Ground state of a quantum graph with one independent loop and five Dirichlet ends

The wires are AB, BC, BD, CF, DE, DG, EI, FI, GH, GJ, HK, CO, EO, FO, HO, IO of length 1. On each, the Hamiltonian is −d²/dx². At an end marked O, ψ = 0. At the vertices A to K, ψ is continuous and its outgoing slopes add up to zero. Bound the lowest level λ₁.

Bounds are rounded outwards (lower ones down, upper ones up), and the tabulated energies are rounded up. Gaps come from the printed bounds.

The total length is 16, and cutting AB, GJ or HK would isolate a part from O, so rearrangement onto an interval with one free end gives λ₁ ≥ π²/1024 ≥ 0.00963.

The torsion function w solves −w″ = 1. Its vertex values, named after the vertices, obey Σ(own − neighbour's)/ℓ = Σℓ/2, summed over a vertex's wires, of lengths ℓ:

2A − 2B = 1
−2A + 6B − 2C − 2D = 3
−2B + 6C − 2F = 3
−2B + 6D − 2E − 2G = 3
−2D + 6E − 2I = 3
−2C + 6F − 2I = 3
−2D + 6G − 2H − 2J = 3
−2G + 6H − 2K = 3
−2E − 2F + 6I = 3
−2G + 2J = 1
−2H + 2K = 1

So (A, B, C, D, E, F, G, H, I, J, K) = (1848, 1673, 984, 1662, 980, 754, 1808, 1254, 753, 1983, 1429)/350.

wire | ℓ | w, with x from the first end | maximum | ∫w | ∫w²
AB | 1 | 132/25 − x²/2 | 132/25 at A | 5.113 | 26.17
BC | 1 | 239/50 − 257x/175 − x²/2 | 4.780 at B | 3.879 | 15.37
BD | 1 | 239/50 + 82x/175 − x²/2 | 4.890 at x = 82/175 | 4.848 | 23.50
CF | 1 | 492/175 − 11x/70 − x²/2 | 2.811 at C | 2.566 | 6.62
DE | 1 | 831/175 − 507x/350 − x²/2 | 4.749 at D | 3.858 | 15.20
DG | 1 | 831/175 + 321x/350 − x²/2 | 5.169 at x = 321/350 | 5.040 | 25.42
EI | 1 | 14/5 − 26x/175 − x²/2 | 14/5 at E | 2.559 | 6.59
FI | 1 | 377/175 + 87x/175 − x²/2 | 2.278 at x = 87/175 | 2.236 | 5.00
GH | 1 | 904/175 − 379x/350 − x²/2 | 5.166 at G | 4.458 | 20.08
GJ | 1 | 904/175 + x − x²/2 | 5.6657 at J | 5.499 | 30.26
HK | 1 | 627/175 + x − x²/2 | 4.083 at K | 3.916 | 15.36
CO | 1 | 492/175 − 809x/350 − x²/2 | 2.811 at C | 1.489 | 2.88
EO | 1 | 14/5 − 23x/10 − x²/2 | 14/5 at E | 1.483 | 2.86
FO | 1 | 377/175 − 579x/350 − x²/2 | 2.154 at F | 1.160 | 1.73
HO | 1 | 627/175 − 1079x/350 − x²/2 | 3.583 at H | 1.875 | 4.59
IO | 1 | 753/350 − 289x/175 − x²/2 | 2.151 at I | 1.159 | 1.73

For a positive function, the least value of −w″/w is a lower bound (Barta), so λ₁ ≥ 1/max w ≥ 0.1765. As a trial state, w gives λ₁ ≤ ∫w/∫w² ≈ 51.14/203.4, at most 0.2515.

Grounding one more vertex (ψ = 0 there) gives a lowest level of at most λ₂. The new torsion function peaks at 67/14 for A, 4.003 for B, 4.959 for C, 5/2 for D, 4.546 for E, 5.322 for F, 40/11 for G, 4.517 for H, 5.241 for I, 4.376 for J and 4.907 for K. With D grounded it has A = 204/89, B = 319/178, C = 141/89, E = 83/89, F = 130/89, G = 2, H = 2, I = 231/178, J = 5/2, K = 5/2 and peaks at J and at K, so Barta gives λ₂ ≥ 0.400.

With more digits, the energy of w is 51.1390/203.356 ≈ 0.25148, and its variance is 16/203.356 − 0.25148² ≈ 0.01544. Temple's bound is 0.25148 − 0.01544/(0.4 − 0.25148), so λ₁ ≥ 0.1475, no better than Barta's 0.1765. Each further step solves −v″ = w and replaces w by v. The table gives its energy and variance, and Temple's bound both with λ₂ ≥ 0.4 and with λ₂ ≥ 0.546, which an exact count of levels proves.

step | upper | variance | lower, with 0.4 | with 0.546 | smaller gap/upper | time so far
1 | 0.2515 | 0.01544 | 0.1475 | 0.1990 | 21% | <1 ms
2 | 0.24168 | 0.000443 | 0.2388 | 0.2402 | 0.61% | 3 ms
3 | 0.24105 | 3.5×10⁻⁵ | 0.24082 | 0.24093 | 0.050% | 5 ms
4 | 0.24097864 | 4.4×10⁻⁶ | 0.240950 | 0.240964 | 0.0061% | 8 ms